Stability against breakup of t d d̄ d̄

Four point charges move in continuous three-dimensional space, with H = Σ pᵢ²/2mᵢ + Σᵢ<ⱼ qᵢqⱼ/rᵢⱼ and ħ = 1. Particles 1 to 4 are t, d, d̄, d̄, with charges +1, +1, −1, −1 and masses 26.58, 17.75, 17.75, 17.75 in muon masses, so that energies are in muonic hartree. Only Coulomb forces act, and nothing decays. E is the bottom of the spectrum, at zero total momentum, with identical particles symmetric in space. Labels such as 13 name groups of particles. Is there a bound state, and by how much?

All bounds are rounded outwards (lower ones down, upper ones up), with T and the required −V rounded up. Percentages come from the printed numbers and, except the first trial function's, are rounded down.

By the HVZ theorem the continuum starts at the lowest breakup into two fragments. A trial energy proves binding only against lower bounds on those. A fragment with no attraction counts as 0, and a pair with attraction −g/r and ν = 1/mᵢ + 1/mⱼ has −g²/(2ν). Triples are bounded below by a verified local energy (Barta) or by their pairs. Upper bounds come from Gaussians or from their own breakups. Rounded outwards:
13 (t d̄), 14: g = 1, ν = 1/26.58 + 1/17.75, energy [−5.3214, −5.3213]
23 (d d̄), 24: g = 1, ν = 1/17.75 + 1/17.75, energy −4.4375
123 (t d d̄), 124: [−5.3613, −5.3255], at least 0.077% below its pair 13
134 (t d̄ d̄): [−5.5945, −5.5639], at least 4.5% below its pair 13
234 (d d̄ d̄): [−4.6810, −4.6505], at least 4.8% below its pair 23

The breakups, up to symmetry, are:
fragments | their charges | energy
13 + 24 | 0, 0 | [−9.7589, −9.7588]
134 + 2 | −1, +1 | [−5.5945, −5.5639]
123 + 4 | +1, −1 | [−5.3613, −5.3255]
234 + 1 | −1, +1 | [−4.6810, −4.6505]
12 + 34 | +2, −2 | 0
The lowest is 13 + 24.

A first trial function is exp(−Σ aᵢⱼrᵢⱼ²), with a₁₃ = a₁₄ = 14, a₂₃ = a₂₄ = 9.2 and the rest zero. Its kinetic energy is (3/2)Σaν ≈ (3/2)(2 × 14 × 0.09396 + 2 × 9.2 × 0.1127) ≈ 7.06. Each ⟨1/r⟩ is √(8/(πΩ)), where Ω is the pair's resistance in a network of conductances aᵢⱼ: Ω₁₂ = 0.09006, Ω₁₃ = Ω₁₄ = 0.05727, Ω₂₃ = Ω₂₄ = 0.07590, Ω₃₄ = 0.08621. The potential energy is 5.317 − 2 × 6.668 − 2 × 5.792 + 5.435 ≈ −14.17. The total, about −7.11, is 27% short of −9.7589.

Sums of such Gaussians, symmetrized and with every aᵢⱼ locally optimized as a random search adds terms, under a growing cap on their widths, give in ball arithmetic the upper bounds U. Margins are relative, and rounded down.
Gaussians | U | margin below −9.7589 | seconds
1 | −8.26 | −15.4% | 0.03
3 | −9.47 | −2.97% | 0.1
8 | −9.89 | 1.34% | 0.3
20 | −10.0411 | 2.89% | 1
60 | −10.0747 | 3.23% | 2.6
200 | −10.0775 | 3.26% | 13

U first passes −9.7589 with eight Gaussians. The system is bound, by at least 0.318. A separate splitting of H into triples gives E ≥ −11.302, so the binding energy is at most 1.55.

In the last trial state (⟨1/r⟩ is rounded so as to raise the energy, and ⟨r⟩ is uncertified):
pairs | qᵢqⱼ | ⟨1/r⟩ | ⟨r⟩ | ⟨r⟩ of the pair alone
12 | +1 | 4.3293 | 0.306 | –
13, 14 | −1 | 7.7136 | 0.219 | 0.141
23, 24 | −1 | 6.6853 | 0.240 | 0.169
34 | +1 | 4.3139 | 0.309 | –
Its potential energy is thus V ≤ −20.154, and its kinetic energy is found to be T ≤ 59.310/m₁ + 40.866/m₂ + 49.203/m₃ + 49.203/m₄. For other masses the same state, best dilated, gives E ≤ −V²/(4T). That proves binding if it's below each breakup whose fragments don't have opposite charges, since a 1/r tail binds any that do. For example:
change | T | E ≤ | those breakups ≥ | verdict
m₁ × 0.8 | 10.636 | −9.547 | −9.275 (13 + 24) | bound
m₁ × 1.25 | 9.6315 | −10.543 | −10.223 (13 + 24) | bound
m₂ × 0.8 | 10.654 | −9.531 | −9.266 (13 + 24) | bound
m₂ × 1.25 | 9.6173 | −10.558 | −10.252 (13 + 24) | bound
m₃ × 0.8 | 10.771 | −9.427 | −9.266 (14 + 23) | bound
m₃ × 1.25 | 9.5233 | −10.662 | −10.484 (13 + 24) | bound
m₃ and m₄ × 0.8 | 11.464 | −8.857 | −8.573 (13 + 24) | bound
m₃ and m₄ × 1.25 | 8.9689 | −11.322 | −10.978 (13 + 24) | bound
At the original masses it's enough that −V ≥ 19.835 > √(4 × 10.078 × 9.7589). The repulsions add up to at most 8.644 and can only raise thresholds, so they could all be 3.6% stronger.

Suppose that only one level of the trial state's symmetry lay below ρ = −9.7589, which isn't proved. With the state's variance of 2.27 and ρ − U ≥ 0.318, Temple's inequality would give E ≥ −10.077528 − 2.27/0.318 ≥ −17.22, no better than −11.302. A further calculation, which weights the residual by the inverse kinetic energy (Lehmann and Goerisch), would give −10.08503. Without the hypothesis, this shows only that some level lies between that value and ρ.